The fourth heavy-hole miniband of a Ge/SiGe superlattice with eight layers in 14.1 nm

At zero in-plane momentum, a heavy hole's envelope u(z) has H = −(d/dz) p (d/dz) + V, with p = (38.1/m) meV nm² for a relative mass m. These model layers repeat without end:

layer | material | d (nm) | V (meV) | m
1 | Si0.3Ge0.7 | 0.8 | 210 | 0.22
2 | Ge | 3 | 0 | 0.2
3 | Si0.3Ge0.7 | 1 | 210 | 0.22
4 | Ge | 2.5 | 0 | 0.2
5 | Si0.15Ge0.85 | 1.5 | 100 | 0.21
6 | Si0.3Ge0.7 | 0.8 | 210 | 0.22
7 | Ge | 3 | 0 | 0.2
8 | Si0.15Ge0.85 | 1.5 | 100 | 0.21

Enclose miniband 4 for all Bloch vectors, in meV.

All bounds are rounded outwards (lower ones down, upper ones up). Widths, gaps and percentages come from the printed bounds.

A free (Neumann) cut lets u jump, so it can only lower the levels. A hard (Dirichlet) one forces u = 0, and can only raise them. Neither leaves any dependence on the Bloch vector. Cutting all eight interfaces leaves boxes with levels V + p(jπ/d)², from j = 0 if free and j = 1 if hard. Here p ≈ 173.2, 190.5, 173.2, 190.5, 181.4, 173.2, 190.5, 181.4 and pπ²/d² ≈ 2671, 209, 1709, 301, 796, 2671, 209, 796. Rounded outwards, the free levels start 0, 0, 0, 100, 100 and the hard ones 209, 209, 301, 836, 836.

Cutting through the middles of layers 1, 3 and 6 leaves three wells.

between layers | lowest free levels ≥ | lowest hard levels ≤
1 and 3 | 39.8, 209.3 | 122.9, 492.6
3 and 6 | 53.2, 185.0 | 100.1, 357.4
6 and 1 | 42.6, 162.5, 340.7 | 83.9, 307.1, 624.9

Sorted, these put miniband 4 in [162.5, 307.1] and miniband 5 above 185.0, which doesn't separate them.

Each level is certified by a count. A layer's solution with end values u and w gives ⟨H − E⟩ = a(u² + w²) − 2buw, where q = √(|E − V|/p), a = pq cot qd and b = pq/sin qd (hyperbolic if E < V). Adding these forms gives an exact Schur complement, a cyclic matrix in which neighbouring interfaces couple by −b (the last by +b if u is antiperiodic). So the levels below E number Σ ⌊qd/π⌋, over layers with E > V, plus that matrix's negative pivots (Wittrick–Williams).

By Floquet theory the bottom of miniband 4 is the fourth antiperiodic level. At E = 180.2, with p and q unrounded in the later columns:

layer | E − V | q | qd | a | b
1 | −29.8 | 0.4148 | 0.332 | 224.3662 | 212.5544
2 | 180.2 | 0.9726 | 2.918 | −813.9243 | 834.7460
3 | −29.8 | 0.4148 | 0.415 | 183.0030 | 168.3131
4 | 180.2 | 0.9726 | 2.431 | −215.5071 | 284.2031
5 | 80.2 | 0.6649 | 0.997 | 77.9138 | 143.6006
6 | −29.8 | 0.4148 | 0.332 | 224.3662 | 212.5544
7 | 180.2 | 0.9726 | 2.918 | −813.9243 | 834.7460
8 | 80.2 | 0.6649 | 0.997 | 77.9138 | 143.6006

From the interface before layer 1, the diagonal is 302.2800, −589.5581, −630.9213, −32.5041, −137.5933, 302.2800, −589.5581, −736.0105 and the corner entry 143.6006. These rounded entries have pivots 302, −739, 312, −123, 517, 262, −762, 0.025, of the same signs as the exact ones, so the count is 0 + 3 = 3 and the bottom is above 180.2.

The top of miniband 4 is the fourth periodic level. At E = 206.9:

layer | E − V | q | qd | a | b
1 | −3.1 | 0.1338 | 0.107 | 217.30 | 216.06
2 | 206.9 | 1.0422 | 3.126 | −13125.44 | 13126.94
3 | −3.1 | 0.1338 | 0.134 | 174.21 | 172.67
4 | 206.9 | 1.0422 | 2.605 | −334.07 | 388.61
5 | 106.9 | 0.7676 | 1.151 | 62.09 | 152.48
6 | −3.1 | 0.1338 | 0.107 | 217.30 | 216.06
7 | 206.9 | 1.0422 | 3.126 | −13125.44 | 13126.94
8 | 106.9 | 0.7676 | 1.151 | 62.09 | 152.48

From the interface before layer 1, the diagonal is 279.39, −12908.14, −12951.23, −159.86, −271.98, 279.39, −12908.14, −13063.35 and the corner entry −152.48. These rounded entries have pivots 279, −13075, 228, −291, 247, 185, −13160, −0.50, of the same signs as the exact ones, so the count is 0 + 4 = 4 and the top is below 206.9.

Bisecting on the same count gives the levels for each choice of cut:

cut at | bottom ≥ | top ≤ | excess over the last row's width | time
every interface | 100 | 836 | 2666% | –
every barrier | 162.5 | 307.1 | 443% | 0.6 s
middle of layer 1 only | 172.8 | 212.9 | 51% | 0.1 s on average
middle of layer 2 only | 103 | 229 | 374% | –
middle of layer 3 only | 180.19 | 206.81 | 0.038% | –
middle of layer 4 only | 111 | 228 | 340% | –
middle of layer 5 only | 170.9 | 210.6 | 49% | –
middle of layer 6 only | 179.7 | 224.0 | 66% | –
middle of layer 7 only | 100 | 212 | 321% | –
middle of layer 8 only | 180.2 | 226.3 | 73% | –
no cut | 180.20 | 206.81 | – | 0.1 s

The free cut in layer 1 loses about 7.4 at the bottom. Adding γu² just after it and subtracting γu² just before it changes nothing in the uncut crystal, but makes the bound 178.37 at γ = −32, 180.20 at γ = −63 and 171.23 at γ = −130 meV nm. These γ are chosen from the uncut crystal's edge state, as about half, once and twice its p(du/dz)/u ≈ −63.1 there.

With no cut, the bottom is also at most 180.21 and the top at least 206.80, so the width lies in [26.59, 26.61]. Miniband 3 ends in [98.85, 98.86], so the gap below lies in [81.34, 81.36]. Miniband 5 starts in [228.88, 228.89], so the gap above lies in [22.07, 22.09].